Kambe's coupling scheme for a Heisenberg magnet on a graph of six sites and twelve bonds

Site i has spin sᵢ and spin vector Sᵢ (ħ = 1). Find the lowest eigenvalue E₀, and the fields h at which the magnetization jumps when −hΣᵢ Sᵢᶻ is added, for
  (a) H = 2S₁·S₄ + 2S₁·S₅ + 2S₁·S₆ + 2S₂·S₄ + 2S₂·S₅ + 2S₂·S₆ + 2S₃·S₄ + 2S₃·S₅ + 2S₃·S₆ + 6S₄·S₅ + 6S₄·S₆ + 5S₅·S₆, with all spins 1/2
  (b) H = 3S₁·S₄ + 3S₁·S₅ + 3S₁·S₆ + 3S₂·S₄ + 3S₂·S₅ + 3S₂·S₆ + 3S₃·S₄ + 3S₃·S₅ + 3S₃·S₆ + S₄·S₅ + S₄·S₆ + S₅·S₆, with all spins 1/2
  (c) H = S₁·S₄ + S₁·S₅ + S₁·S₆ + S₂·S₄ + S₂·S₅ + S₂·S₆ + S₃·S₄ + S₃·S₅ + S₃·S₆ + 5S₄·S₅ + 5S₄·S₆ − 2S₅·S₆, with all spins 1/2
  (d) H = 3S₁·S₄ + 3S₁·S₅ + 3S₁·S₆ + 3S₂·S₄ + 3S₂·S₅ + 3S₂·S₆ + 3S₃·S₄ + 3S₃·S₅ + 3S₃·S₆ − 2S₄·S₅ − 2S₄·S₆ + 2S₅·S₆, with spin 1 on sites 1, 2 and 3; 1/2 on sites 4, 5 and 6

(a) Let A = S₁ + S₂, B = A + S₃, C = S₅ + S₆, D = S₄ + C, S = B + D. Then
  H = 5S₅·S₆ + 6S₄·C + 2B·D = −B² − (1/2)C² + 2D² + S² − 6.
These squares commute, a group of spin p has the square p(p + 1), and only the triangle rule ties their spins. For each spin of each group, keep the least sum of the terms within it, with the spins of its two parts that reach it:
  For A, spin 0 gives 0; 1 gives 0
  For B, spin 1/2 from (0, 1/2) gives −3/4; 3/2 from (1, 1/2) gives −15/4
  For C, spin 0 gives 0; 1 gives −1
  For D, spin 1/2 from (1/2, 1) gives −1 + 3/2 = 1/2; 3/2 from (1/2, 1) gives −1 + 15/2 = 13/2
  For S, spin 0 from (1/2, 1/2) gives −3/4 + 1/2 = −1/4; 1 from (3/2, 1/2) gives −15/4 + 1/2 + 2 = −5/4; 2 from (3/2, 1/2) gives −15/4 + 1/2 + 6 = 11/4; 3 from (3/2, 3/2) gives −15/4 + 13/2 + 12 = 59/4

So E₀ = −5/4 − 6 = −29/4, at total spin 1. Minimizing each square separately would give −37/4, 28% too low. The slopes of the lower convex hull of the last line are the fields: the magnetization jumps to 2 at h = 4 and to 3 at h = 12.

(b) With the same groups,
  H = S₅·S₆ + S₄·C + 3B·D = −(3/2)B² − D² + (3/2)S² − 9/8.
The least partial sums are
  For A, spin 0 gives 0; 1 gives 0
  For B, spin 1/2 from (0, 1/2) gives −9/8; 3/2 from (1, 1/2) gives −45/8
  For C, spin 0 gives 0; 1 gives 0
  For D, spin 1/2 from (1/2, 0) gives −3/4; 3/2 from (1/2, 1) gives −15/4
  For S, spin 0 from (3/2, 3/2) gives −45/8 − 15/4 = −75/8; 1 from (3/2, 3/2) gives −45/8 − 15/4 + 3 = −51/8; 2 from (3/2, 3/2) gives −45/8 − 15/4 + 9 = −3/8; 3 from (3/2, 3/2) gives −45/8 − 15/4 + 18 = 69/8

So E₀ = −75/8 − 9/8 = −21/2, at total spin 0. Every square is at its own optimum. The magnetization jumps to 1 at h = 3, to 2 at h = 6 and to 3 at h = 9.

(c) With the same groups,
  H = −2S₅·S₆ + 5S₄·C + B·D = −(1/2)B² − (7/2)C² + 2D² + (1/2)S² − 3/8.
The least partial sums are
  For A, spin 0 gives 0; 1 gives 0
  For B, spin 1/2 from (0, 1/2) gives −3/8; 3/2 from (1, 1/2) gives −15/8
  For C, spin 0 gives 0; 1 gives −7
  For D, spin 1/2 from (1/2, 1) gives −7 + 3/2 = −11/2; 3/2 from (1/2, 1) gives −7 + 15/2 = 1/2
  For S, spin 0 from (1/2, 1/2) gives −3/8 − 11/2 = −47/8; 1 from (3/2, 1/2) gives −15/8 − 11/2 + 1 = −51/8; 2 from (3/2, 1/2) gives −15/8 − 11/2 + 3 = −35/8; 3 from (3/2, 3/2) gives −15/8 + 1/2 + 6 = 37/8

So E₀ = −51/8 − 3/8 = −27/4, at total spin 1. Minimizing each square separately would give −31/4, 15% too low. The magnetization jumps to 2 at h = 2 and to 3 at h = 9.

(d) With the same groups,
  H = 2S₅·S₆ − 2S₄·C + 3B·D = −(3/2)B² + 2C² − (5/2)D² + (3/2)S² − 3/4.
The least partial sums are
  For A, spin 0 gives 0; 1 gives 0; 2 gives 0
  For B, spin 0 from (1, 1) gives 0; 1 from (0, 1) gives −3; 2 from (1, 1) gives −9; 3 from (2, 1) gives −18
  For C, spin 0 gives 0; 1 gives 4
  For D, spin 1/2 from (1/2, 0) gives −15/8; 3/2 from (1/2, 1) gives 4 − 75/8 = −43/8
  For S, spin 1/2 from (2, 3/2) gives −9 − 43/8 + 9/8 = −53/4; 3/2 from (3, 3/2) gives −18 − 43/8 + 45/8 = −71/4; 5/2 from (3, 3/2) gives −18 − 43/8 + 105/8 = −41/4; 7/2 from (3, 3/2) gives −18 − 43/8 + 189/8 = 1/4; 9/2 from (3, 3/2) gives −18 − 43/8 + 297/8 = 55/4

So E₀ = −71/4 − 3/4 = −37/2, at total spin 3/2. Minimizing each square separately would give −27, 46% too low. The magnetization jumps to 5/2 at h = 15/2, to 7/2 at h = 21/2 and to 9/2 at h = 27/2.